Seven quantum particles joined as a network of 7 bonds: bounds from springs

Seven distinguishable particles of mass 1 move in the two-dimensional continuum at zero total momentum. They are bonded along 16, 23, 34, 36, 47, 56, 67, and H = Σpᵢ²/2mᵢ + Σ_bonds v(r), with ħ = 1. Bound the ground-state energy E for v = −1/r and v = r.

Bounds are rounded outwards (lower ones down, upper ones up), and the constants in their formulas in the safe direction. Percentages come from the printed numbers.

If the kinetic energy is at least Σap², with each p conjugate to its bond, then E is at least the sum of the lowest levels e(a) of ap² + v. The naive split divides each particle's 1/2m equally among its bonds. Any springs kr²/2 on the bonds give a split that wastes nothing: if their ground state has ⟨r²⟩ = D on a bond, then a = kD²/2 and p = Σₗ⟨rₗ·r⟩pₗ/⟨r²⟩ (optimized Hall–Post). In the tables D, a and e are rounded down in turn, and sums count each bond of a row. For k = 1 the normal modes' z = ω² solve (z − 1)²(z² − 4z + 2)(z² − 8z + 14) = 0, and are 0.586, 1, 1, 2.59, 3.41, 5.41, so Σω = ΣD ≈ 8.55.
bonds | naive a | D | a
16, 56 | 1/2 + 1/8 = 5/8 | 1.303856 | 0.850020
23 | 1/2 + 1/6 = 2/3 | 1.324285 | 0.876865
34 | 1/6 + 1/4 = 5/12 | 1.169910 | 0.684344
36 | 1/6 + 1/8 = 7/24 | 1.099944 | 0.604938
47 | 1/4 + 1/4 = 1/2 | 1.202368 | 0.722844
67 | 1/8 + 1/4 = 3/8 | 1.143788 | 0.654125

For v = −1/r, scaling gives e(a) = −1/a. The best springs obey k ∝ 1/D^(3/2), solved by iteration (0.06 s) and rounded.
bond | naive e | e at k = 1 | tuned k | D | a | e
16 (×2) | −1.6000 | −1.1765 | 0.52 | 1.7773 | 0.8212 | −1.2178
23 | −1.5000 | −1.1405 | 0.49 | 1.8493 | 0.8378 | −1.1937
34 | −2.4000 | −1.4613 | 0.88 | 1.2529 | 0.6906 | −1.4481
36 | −3.4286 | −1.6531 | 1 | 1.1503 | 0.6615 | −1.5118
47 | −2.0000 | −1.3835 | 0.83 | 1.3021 | 0.7036 | −1.4213
67 | −2.6667 | −1.5288 | 0.93 | 1.2094 | 0.6801 | −1.4704
Summing over bonds gives E ≥ −15.1953 (naive), −9.5202 (k = 1) and −9.4809 (tuned k). Parabolas α + 0.432 kr²/2 that touch v lie above it, so envelope theory gives Σα + Σω ≤ −7.1106 + 7.2133 × √0.432, and E ≤ −2.3695. A Gaussian with variances sD has ⟨H⟩ ≤ 1.8034/s − 7.3279/√s, so E ≤ −7.4440 at s = 0.242. Write it as exp(−ρ²/4s). Any function of this hyperradius ρ sees at most −0.60114∇² − 23.758/ρ in 12 dimensions, the operator that reproduces those terms, so E ≤ −7.7599.
Thus −9.4809 ≤ E ≤ −7.7599. Relative to the best upper bound, the three splits fall short by 96%, 23% and 22%, and the envelope misses by 69%. Tuning the springs closes 2% of the gap left at k = 1.

For v = r, scaling gives e(a) ≥ 1.73721 a^(1/3). The best springs obey k ∝ 1/√D, solved by iteration (0.05 s) and rounded.
bond | naive e | e at k = 1 | tuned k | D | a | e
16 (×2) | 1.485 | 1.64561 | 0.9 | 1.370994 | 0.845831 | 1.64290
23 | 1.517 | 1.66276 | 0.89 | 1.399017 | 0.870975 | 1.65902
34 | 1.297 | 1.53088 | 0.97 | 1.188938 | 0.685583 | 1.53181
36 | 1.152 | 1.46922 | 1 | 1.110106 | 0.616167 | 1.47826
47 | 1.378 | 1.55907 | 0.95 | 1.228729 | 0.717143 | 1.55496
67 | 1.252 | 1.50801 | 0.98 | 1.159533 | 0.658813 | 1.51160
Summing over bonds gives E ≥ 9.566 (naive), 11.02116 (k = 1) and 11.02145 (tuned k). Parabolas α + 0.932 kr²/2 that touch v lie above it, so envelope theory gives Σα + Σω ≤ 3.997 + 8.280 × √0.932, and E ≤ 11.991. A Gaussian with variances sD has ⟨H⟩ ≤ 2.0700/s + 9.8434 √s, so E ≤ 11.063 at s = 0.561. Functions of its hyperradius see at most −0.69000∇² + 2.9013 ρ in 12 dimensions, so E ≤ 11.053.
Thus 11.02145 ≤ E ≤ 11.053. Relative to the best upper bound, the three splits fall short by 13%, 0.29% and 0.29%, and the envelope misses by 8.5%. Tuning the springs closes under 1% of the gap left at k = 1.